Free energy of the Ising antiferromagnet in a field on a two-dimensional net with coordination 4 and 6

The infinite net has sites A, B, C and D in each cell (x,y). The bonds are A–B, A–C, A–C(−1,0), A–C(0,−1), A–D(0,−1), A–D(1,−1), B–D, B–D(1,0), B–D(1,−1), C–D and their translates, where a bare letter means cell 0. Each site has a spin + or −, and δᵢⱼ is 1 for equal spins and 0 otherwise, while uᵢ is 1 for + and 0 for −. The Boltzmann weight has a factor (2/3)^δᵢⱼ for each bond and (5/2)^uᵢ for each site. Up to a shift of the energy's zero, that is H = −ΣJσᵢσⱼ − hΣσᵢ with βJ = −0.203 and βh = 0.458. Z sums these weights on a box of N sites with free boundaries. Bound p = lim (ln Z)/N, which is −βf per site.

Bounds are rounded outwards (lower ones down, upper ones up). Gaps and percentages come from the printed numbers.

Give the states +, − independent probabilities (4/7, 3/7) on A and D; (2/3, 1/3) on B and C. By Gibbs–Bogoliubov, p is at least any state's entropy plus its mean log weight, here 0.6597 + 1.3027 ln(2/3) + (13/21) ln(5/2), so p ≥ 0.6987.

Order the sites by y, then x, then letter, and write the weight as a product of one factor W per site, which depends on that site and on a few earlier ones, its shield. Summing over the last site turns its W into a number R(shield), and so on backwards, so each site multiplies Z by between min R and max R. Moving a positive factor from some sites in one W to their translates in another leaves p unchanged, and can make R more even. Each site is numbered 0, and its shield 1, 2, … is the first k of its list, but always includes those before the semicolon, with which it interacts.
A: C(−1,0), D(1,−1), D(0,−1), C(0,−1); B(−1,0), D(2,−1), C(1,−1), D(−1,0), D(3,−1), C(2,−1)
B: A, D(1,−1); B(−1,0), D(2,−1), D(−1,0), C(−1,0), C(1,−1), D(3,−1), C(2,−1), D(−2,0)
C: A; B, D(2,−1), B(−1,0), C(1,−1), D(1,−1), D(−1,0), C(−1,0), D(3,−1), C(2,−1)
D: C, B, B(−1,0); D(−1,0), C(−1,0), D(2,−1), D(−2,0), C(−2,0), C(1,−1), D(1,−1)

With nothing moved, only the sites that interact with site 0 matter.
A: W = (2/3)^(δ₀₁ + δ₀₂ + δ₀₃ + δ₀₄) · (5/2)^u₀, so R(++++) = 40/81 + 1 = 121/81, R(+++−) = R(++−+) = R(+−++) = R(−+++) = 20/27 + 2/3 = 38/27, R(+−−−) = R(−+−−) = R(−−+−) = R(−−−+) = 5/3 + 8/27 = 53/27, R(−−−−) = 5/2 + 16/81 = 437/162, and otherwise R = 14/9.
B: W = (2/3)^(δ₀₁ + δ₀₂) · (5/2)^u₀, so R(++) = 10/9 + 1 = 19/9, R(+−) = R(−+) = 5/3 + 2/3 = 7/3, R(−−) = 5/2 + 4/9 = 53/18.
C: W = (2/3)^δ₀₁ · (5/2)^u₀, so R(+) = 5/3 + 1 = 8/3, R(−) = 5/2 + 2/3 = 19/6.
D: W = (2/3)^(δ₀₁ + δ₀₂ + δ₀₃) · (5/2)^u₀, so R(+++) = 20/27 + 1 = 47/27, R(++−) = R(+−+) = R(−++) = 10/9 + 2/3 = 16/9, R(+−−) = R(−+−) = R(−−+) = 5/3 + 4/9 = 19/9, R(−−−) = 5/2 + 8/27 = 151/54.
Hence 38/27 × 19/9 × 8/3 × 47/27 ≤ e^(4p) ≤ 437/162 × 53/18 × 19/6 × 151/54, and 0.656 ≤ p ≤ 1.064.

At k = 1, move factors from 3,4 of A to 0,1 of D; 1,2 of B to 0,2 of A; 1 of B to 0 of A; 2 of B to 0 of D; 1 of C to 0 of A; 2 of D to 0 of B and 3 of D to 0 of B.
A: W = (2/3)^(δ₀₁ + δ₀₂ + δ₀₃ + δ₀₄) · (5/2)^u₀ · (3/4)^δ₃₄ · (12/11)^δ₀₂ · (8/9)^u₀ · (5/6)^u₀, so R(++++) = 1.049, R(+++−) = R(++−+) = 1.265, R(++−−) = 1.007, R(+−++) = 0.9570, R(+−+−) = R(+−−+) = 1.308, R(+−−−) = 1.168, R(−+++) = 0.4489 + 0.5000 = 0.9489, R(−++−) = R(−+−+) = 1.342, R(−+−−) = 1.232, R(−−++) = 0.9809, R(−−+−) = R(−−−+) = 1.235 + 0.323 = 1.558, R(−−−−) = 1.551.
B: W = (2/3)^(δ₀₁ + δ₀₂) · (5/2)^u₀ · (11/12)^δ₁₂ · (9/8)^(u₁ + u₂) · (5/6)^(2u₀), so R(++) = 0.895 + 1.160 = 2.055, R(+−) = R(−+) = 1.302 + 0.750 = 2.052, R(−−) = 1.5914 + 0.4074 ≈ 1.999.
C: W = (2/3)^δ₀₁ · (5/2)^u₀ · (6/5)^u₁, so R(+) = 2 + 6/5 = 16/5, R(−) = 5/2 + 2/3 = 19/6.
D: W = (2/3)^(δ₀₁ + δ₀₂ + δ₀₃) · (5/2)^u₀ · (4/3)^δ₀₁ · (8/9)^u₀ · (6/5)^(u₂ + u₃), so R(+++) = 1.264 + 1.440 = 2.704, R(++−) = R(+−+) = 1.580 + 0.800 = 2.380, R(+−−) = 1.9753 + 0.4444 ≈ 2.420, R(−++) = 1.422 + 1.280 = 2.702, R(−+−) = R(−−+) = 1.778 + 0.711 = 2.489, R(−−−) = 2.222 + 0.395 = 2.617.
Hence, rounding outwards, 0.9489 × 1.998 × 19/6 × 2.380 ≤ e^(4p) ≤ 1.558 × 2.056 × 16/5 × 2.705, and 0.664 ≤ p ≤ 0.831.

Next, arbitrary moved factors are optimized for each side separately, the lower one by a local search. The upper bound is then the Markov entropy decomposition, which replaces the entropy per site by that of a site given its shield. Gaps are relative to Δ = p − 0.6445, the gain over uniformly random states, which is 0.0969 at the midpoint of the best bounds.
k | shield states | p ≥ | p ≤ | gap/Δ | time
1 | 30 | 0.717 | 0.777 | 62% | 0.2 s
2 | 32 | 0.720 | 0.769 | 51% | 0.2 s
3 | 40 | 0.723 | 0.761 | 39% | 0.2 s
4 | 64 | 0.726 | 0.757 | 32% | 0.3 s
6 | 256 | 0.7384 | 0.7445 | 6.3% | 0.5 s
8 | 1,024 | 0.7408 | 0.7420 | 1.2% | 3 s
10 | 4,096 | 0.74125 | 0.74146 | 0.22% | 51 s

The Bethe approximation, 0.7442, lies 2.8% of Δ above the best upper bound. At k = 6, the upper bound is 1.064 with nothing moved, 0.8232 with one-site factors, 0.7461 with pairs, 0.7448 with triples, 0.7446 with four-site factors and 0.7445 with all.

The local distribution that attains the k = 10 upper bound has, uncertified, ⟨δᵢⱼ⟩ = 0.435 and ⟨uᵢ⟩ = 0.607, against 0.521 and 0.619 in the product state. With the weight (5/2)^(uᵢ) changed to w^(uᵢ), the bounds on p are these.
w | product state ≥ | k = 6 ≥ | k = 6 ≤
4/3 | 0.335 | 0.3792 | 0.3861
5/3 | 0.458 | 0.5014 | 0.5081
2 | 0.564 | 0.6056 | 0.6121
5/2 | 0.698 | 0.7384 | 0.7445
3 | 0.813 | 0.8512 | 0.8569
4 | 1.001 | 1.0369 | 1.0416
6 | 1.283 | 1.3140 | 1.3173